Zero-point isotope shift between ³¹P³⁵Cl and ³¹P³⁷Cl

The ³Σ⁻ state of ³¹P³⁵Cl, not rotating and with electron spin ignored, is modelled in cm⁻¹ on the whole line by

H = −2.30925 d²/dx² + V, V = 32230y² − 1400y³ + 2600y⁴ − 600y⁵, y = 1 − e⁻ˣ < 1.

Here x = 1.5(r − 2.031) for a bond length r in Å, and the reduced mass 16.4251 u gives the kinetic coefficient K = 2.30925. V was fitted to CCSD(T)/def2-TZVPP energies from 1.81 to 2.38 Å (rms error 2 cm⁻¹ about its unrounded minimum) and made to keep a single well outside that range; the rounded numbers define H.

For ³¹P³⁷Cl (reduced mass 16.8528 u) V is the same and K = 2.25064. With E(K) the lowest eigenvalue, bound Δ = E(2.30925) − E(2.25064), and the rms spread of r in ³¹P³⁵Cl. All claims are about this model, not about experiment.

Bounds, including derived ones and any figure marked "at least", are rounded outwards (lower ones down, upper ones up). Percentages of Δ come from the printed bounds, and ⟨V⟩ is the printed upper bound less the kinetic energy.

Sturm's theorem gives V ≥ 32040(y − 6×10⁻⁵)² − 0.02, a Morse curve, so at each K used below

E(K) ≥ 0.99994√(32040K) − K/4 − 0.02.

This is 271.394 for ³¹P³⁵Cl and 267.935 for ³¹P³⁷Cl. The state exp(−px − be⁻ˣ) has kinetic energy Kp/2. For ³¹P³⁵Cl, p = 117.77 and b = 118.3 give 135.98019 and ⟨V⟩ ≈ 136.36769, so E ≤ 272.34788, with energy variance 1.103. For ³¹P³⁷Cl, p = 119.27 and b = 119.8 give 134.21692 and ⟨V⟩ ≈ 134.65845, so E ≤ 268.87537, with energy variance 1.064. From V ≥ 32000y², the next levels are at least 810.3 and 800. Temple's inequality subtracts 1.103/537.95 and 1.064/531.12, leaving the lower bounds 272.34582 and 268.87335.

Subtracting gives 2.5 ≤ Δ ≤ 4.5 with the Morse bound. But H is linear in K, so E(K) is concave, and the slope Δ/0.05861 lies between those of chords reaching a distance h further out on either side, to fictitious masses. Errors in E are then multiplied by 0.05861/h, while curvature costs more as h grows. With h = 0.3, the Morse formula gives E(2.60925) ≥ 288.447 and E(1.95064) ≥ 249.474, so

(288.447 − 272.34788)/0.3 ≤ Δ/0.05861 ≤ (268.87537 − 249.474)/0.3, or 3.14 ≤ Δ ≤ 3.80.

The table repeats this with three grades of bound on E, each also calculated at the fictitious masses. The last multiplies the trial state by a sextic in y (8 ms per mass), which gives [272.3472168, 272.3472169] and [268.8747285, 268.8747286] for the two real ones.

Δ from | Morse | Temple | Temple, 7 functions
subtraction | [2.5, 4.5] | [3.4704, 3.4746] | [3.4724882, 3.4724884]
h = 1 | [3.07, 4.05] | [3.13, 4.01] | [3.13, 4.01]
h = 0.3 | [3.14, 3.80] | [3.34, 3.63] | [3.34, 3.63]
h = 0.09 | [2.7, 4.2] | [3.41, 3.54] | [3.41, 3.54]
h = 0.02 | [0.6, 6.3] | [3.436, 3.509] | [3.442, 3.503]
h = 0.005 | [−8, 15] | [3.423, 3.521] | [3.448, 3.497]

With the Morse bound, chords at h = 0.3 narrow the width from 58% of Δ to 19%. With Temple's, subtraction (0.12% of Δ) beats the best chords (2.1%, at h = 0.02). With 7 functions, subtraction (5.8×10⁻⁶% of Δ) beats the best chords (1.4%, at h = 0.005). The table's best ends give 3.4724882 ≤ Δ ≤ 3.4724884 cm⁻¹. The harmonic rule √32230·(√2.30925 − √2.25064) = 3.48433 is too high by at least 0.011; less the Morse term 0.05861/4 it is 3.46968, too low by at least 0.0028.

The slope dE/dK is ⟨−d²/dx²⟩. Chords to K = 2.30925 ± 0.002, with 11 functions, put it between 58.854 and 58.881, so Heisenberg's inequality gives Var x ≥ 1/(4·58.881). In the other direction, the sum rule Σₙ(Eₙ − E₀)|x₀ₙ|² = 2.30925 gives Var x ≤ 2.30925/(E₁ − E₀). From V ≥ 32000y², E₂ ≥ 1344, and Lehmann's method with 10 functions proves E₁ − E₀ ≥ 541.245. Dividing by the scale 1.5 Å⁻¹, the rms spread of r in ³¹P³⁵Cl lies in [4.344, 4.355] pm. A grid solution has 4.350 pm, with 0.46% of the sum rule beyond n = 1 (both uncertified). The harmonic value 4.33707 pm is too low by at least 0.0069 pm.

Gaps and ratios use the printed bounds unless stated. Intermediate decimals and uncertified values are each rounded from full precision, but the Morse term is subtracted from the harmonic rule as printed.